Certified correlations of a spin-½ Heisenberg strip with five sites, one square and two hexagons per cell

Each cell n ∈ ℤ has spins aₙ, bₙ, cₙ, dₙ and fₙ of length ½ (ħ = 1), and

H = Σₙ [aₙ·bₙ + aₙ·cₙ + aₙ·dₙ + cₙ·aₙ₊₁ + dₙ·aₙ₊₁ + bₙ·fₙ + fₙ·bₙ₊₁].

Bound the mean of O = aₙ·cₙ, averaged over n, in every ground state, and then other correlations.

Bounds are rounded outwards (lower ones down, upper ones up). Widths come from the printed bounds.

The spectrum of O runs from −0.75 to 0.25. A matrix-product state of bond dimension χ = 48 has energy at most U = −2.4951 per cell. A ground state of H is a trial state for H + tΣₙO, so if that operator's energy is at least L(t), then t⟨O⟩ ≥ L(t) − U.

For t = 2, that operator is the sum of the translates of

K = a₂·b₂ + 3 a₂·c₂ + a₂·d₂ + c₁·a₂ + d₁·a₂ + b₂·f₂ + f₁·b₂.

The lowest sectors of K begin at −3.414 for total spin 0, −3.690 for 1 and −3.595 for 2. So ⟨O⟩ ≥ (−3.690 + 2.4951)/2 ≥ −0.598.

For t = −1, take

K = a₂·b₂ + a₂·d₂ + c₁·a₂ + d₁·a₂ + b₂·f₂ + f₁·b₂.

The cluster also holds c₂, which this operator leaves free but the sectors count. The lowest sectors of K begin at −2.4074 for total spin 0, −2.4074 for 1 and −2.289 for 2. The lowest is a root of 4λ³ + 8λ² − 6λ − 5. So ⟨O⟩ ≤ (−2.408 + 2.4951)/(−1) ≤ −0.087.

Averaged over translations, any state's density matrix on the consecutive sites b₁, c₁, d₁, f₁, a₂, b₂, c₂, d₂, f₂, a₃, b₃ (written b₁…b₃) has equal marginals on its first and last six spins. Minimizing the energy over all such matrices, at round values of t picked with hindsight from the optimization below, gives:

t | L(t) | ⟨O⟩
−2 | −2.258 | ≤ −0.118
−1 | −2.293 | ≤ −0.202
−0.5 | −2.403 | ≤ −0.184
0.5 | −2.765 | ≥ −0.540
1 | −3.006 | ≥ −0.511
2 | −3.575 | ≥ −0.540

With t optimized for each side, and shown rounded, the interval closes as follows. Each row rests on separate certificates, which are not printed. At infinite t, H drops out, which leaves a bound on O alone, such as an end of its spectrum. Widths are fractions of the operator's spectral range.

best cluster tried of each length, by L(0) | L(0) | best t (lower, upper) | ⟨O⟩ | width | time
a₁…b₂ | −3.086 | ∞, −2.247 | −0.75 to 0.068 | 82% | 0.1 s
c₁…f₂ | −2.653 | 1.62, −1.27 | −0.587 to −0.119 | 47% | 0.1 s
b₁…f₂ | −2.603 | 1.24, −1.035 | −0.554 to −0.158 | 40% | 0.2 s
b₁…a₃ | −2.602 | 1.24, −1.028 | −0.551 to −0.161 | 39% | 0.7 s
b₁…b₃ | −2.562 | 0.96, −0.827 | −0.511 to −0.205 | 31% | 2 s

Without any U, b₁…b₃ allows −0.75 to 0.25; with U = −1.74999 (χ = 1), −0.749 to 0.226; with U = −2.097 (χ = 2), −0.703 to 0.072; with U = −2.441 (χ = 4), −0.558 to −0.149; with U = −2.4864 (χ = 8), −0.520 to −0.195.

The same method bounds other means. The last two columns, from the density matrix that gives L(0) and from the trial state, are uncertified.

operator | spectral range | proved on b₁…b₃ | width | at L(0) | trial state
aₙ·bₙ | 1 | −0.385 to −0.068 | 32% | −0.233 | −0.252
aₙ·cₙ | 1 | −0.511 to −0.205 | 31% | −0.364 | −0.351
bₙ·fₙ | 1 | −0.645 to −0.193 | 45% | −0.439 | −0.421
bₙ·cₙ | 1 | 0.009 to 0.241 | 23% | 0.169 | 0.180
cₙ·dₙ | 1 | 0.182 to 0.25 | 6.8% | 0.250 | 0.250
dₙ·fₙ | 1 | −0.370 to 0.021 | 39% | −0.176 | −0.200
fₙ·aₙ₊₁ | 1 | 0.009 to 0.237 | 23% | 0.160 | 0.174
fₙ·cₙ₊₁ | 1 | −0.377 to 0.049 | 43% | −0.176 | −0.180
bₙ·aₙ₊₁ | 1 | −0.279 to −0.004 | 28% | −0.146 | −0.144

The signs of ⟨dₙ·fₙ⟩ and ⟨fₙ·cₙ₊₁⟩ stay open.